Ground-state bootstrap of a double well coupled to two harmonic modes

On the whole of ℝ³, with ħ = 1, H = ½(p_x² + p_y² + p_z²) + V and
  V = 0.25(x² − 1)² + (y − x)² + 0.5(z − x/2)².
Bound the ground energy E₀ on both sides.

Bounds, including derived ones, are rounded outwards (lower ones down, upper ones up). Widths, growth factors and percentages come from the printed numbers, and keep two significant digits.

Expanded, V = 0.25x⁴ + 0.625x² − 2xy − 0.5xz + y² + 0.5z² + 0.25. The ground state is invariant under (x, y, z) → (−x, −y, −z). The partial derivatives of V are
  V_x = x³ + 1.25x − 2y − 0.5z
  V_y = −2x + 2y
  V_z = −0.5x + z
Stationarity, ⟨[H, O]⟩ = 0, gives
  O = xp_x: ⟨p_x²⟩ = ⟨x⁴⟩ + 1.25⟨x²⟩ − 2⟨xy⟩ − 0.5⟨xz⟩
  O = yp_y: ⟨p_y²⟩ = −2⟨xy⟩ + 2⟨y²⟩
  O = zp_z: ⟨p_z²⟩ = −0.5⟨xz⟩ + ⟨z²⟩
  O = xp_y − yp_x: −⟨x³y⟩ − 2⟨x²⟩ + 0.75⟨xy⟩ + 2⟨y²⟩ + 0.5⟨yz⟩ = 0
  O = xp_z − zp_x: −⟨x³z⟩ − 0.5⟨x²⟩ − 0.25⟨xz⟩ + 2⟨yz⟩ + 0.5⟨z²⟩ = 0
So E₀ = ⟨ε⟩, with ε = 0.75x⁴ + 1.25x² − 4xy − xz + 2y² + z² + 0.25.

Every state has ⟨O†O⟩ ≥ 0, and the ground state also has ⟨O†[H, O]⟩ ≥ 0, as O cannot lower its energy. For O = ∂_x + W, with a polynomial W, these are ⟨P⟩ ≥ 0 and ⟨N⟩ ≥ 0, where
  P = xV_x + W² − W_x, N = ½V_xx − 2WV_x + 0.5|∇W|², and likewise in the other variables.

From below:
  O = ∂_x + 1.2x − 0.84y − 0.27z: P₁ = x⁴ + 2.69x² − 4.016xy − 1.148xz + 0.7056y² + 0.4536yz + 0.0729z² − 1.2
  O = ∂_y − 0.84x + 1.1y − 0.11z: P₂ = 0.7056x² − 3.848xy + 0.1848xz + 3.21y² − 0.242yz + 0.0121z² − 1.1
  O = ∂_z − 0.27x − 0.11y + 0.94z: P₃ = 0.0729x² + 0.0594xy − 1.0076xz + 0.0121y² − 0.2068yz + 1.8836z² − 0.94
  ε − 0.5P₁ − 0.5P₂ − 0.5P₃ = 0.25x⁴ − 0.48425x² − 0.0977xy − 0.0146xz + 0.03615y² − 0.0024yz + 0.0157z² + 1.87
This equals 1.55 + Σ vᵀGv, where the positive pivots of G's Gaussian elimination show that it is a sum of squares:
  v = (x², 1), G = [0.25, −0.278125; −0.278125, 0.32], pivots ≈ 0.25, 0.011
  v = (z, y, x), G = [0.0157, −0.0012, −0.0073; −0.0012, 0.03615, −0.04885; −0.0073, −0.04885, 0.072], pivots ≈ 0.016, 0.036, 9.1×10⁻⁴
Hence E₀ ≥ 1.55.

Give weight 1 to x and weight 2 to y, z and each momentum. Both conditions, for all O up to a total weight, and stationarity, for products of two such O, form a semidefinite program in the moments. Its least and greatest ⟨H⟩ bound E₀, and its duals are checked exactly. The width between the bounds is relative to the zero-point energy, E₀ − min V ≈ 1.85.

constraints | free moments | lower | upper | width | seconds
⟨V⟩ with position moments only | 7 | 0 | none | — | 0.01
weight 2, without ⟨O†[H, O]⟩ ≥ 0 | 6 | 1.59 | none | — | 0.01
weight 2 (8 operators) | 6 | 1.59 | 1.98 | 0.21 | 0.03
weight 3 (14 operators) | 15 | 1.834 | 1.910 | 0.041 | 0.04
weight 4 (35 operators) | 31 | 1.844995 | 1.845085 | 4.9×10⁻⁵ | 0.3
weight 5 (56 operators) | 69 | 1.84503089 | 1.84503153 | 3.5×10⁻⁷ | 1

Trial states give E₀ ≤ 2.12 (Hartree product) and E₀ ≤ 1.84503119 (24 oscillator states a variable). The bootstrap's upper bound passes the first at weight 2.

With constraints left out at weight 4, each bound's distance from the opposite end of the best interval, [1.84503089, 1.84503119], grows by the factor in brackets:

restriction | lower | upper
no product of two momenta | 1.84432 (×20) | 1.8507 (×100)
no O above weight 2 mixes variables | 1.8417 (×92) | 1.891 (×850)
⟨O†O⟩ only to weight 3 | 1.84454 (×14) | 1.8498 (×88)
no O of weight 4 acts on x | 1.8359 (×250) | 1.873 (×520)
no O of weight 4 acts on z | 1.84469 (×9.4) | 1.8468 (×33)

The same constraints bound other means. The further columns are uncertified.

mean of | certified at weight 4 | a loose optimum at weight 2, without ⟨O†[H, O]⟩ ≥ 0 | Hartree product state
x² | [0.60612, 0.60689] | 1.11 | 0.41
y² | [0.70996, 0.71074] | 1.18 | 0.44
z² | [0.57709, 0.57728] | 0.69 | 0.52
xy | [0.41437, 0.41516] | 0.90 | 0.090
yz | [0.16491, 0.16530] | 0.39 | 0.045
xz | [0.18605, 0.18644] | 0.42 | 0.045
x⁴ | [0.9118, 0.9131] | 1.24 | 0.46
p_x² | [0.74775, 0.74810] | 0.62 | 0.78

O = x + 0.96y + 0.53z − 0.07x³ has zero mean, ⟨O[H, O]⟩ ≤ 0.9941 and ⟨O²⟩ ≥ 2.3646, so E₁ − E₀ ≤ 0.421 (diagonalization gives 0.415). A Gaussian with variances 0.33, 0.35 and 0.5 gives E₀ ≤ 2.124, above the best upper bound by 15% of the zero-point energy. The harmonic approximation min V + ½Σω, with min V ≈ 0 and ω ≈ 0.80, 1.07, 2.34, gives 2.105, which is provably too high.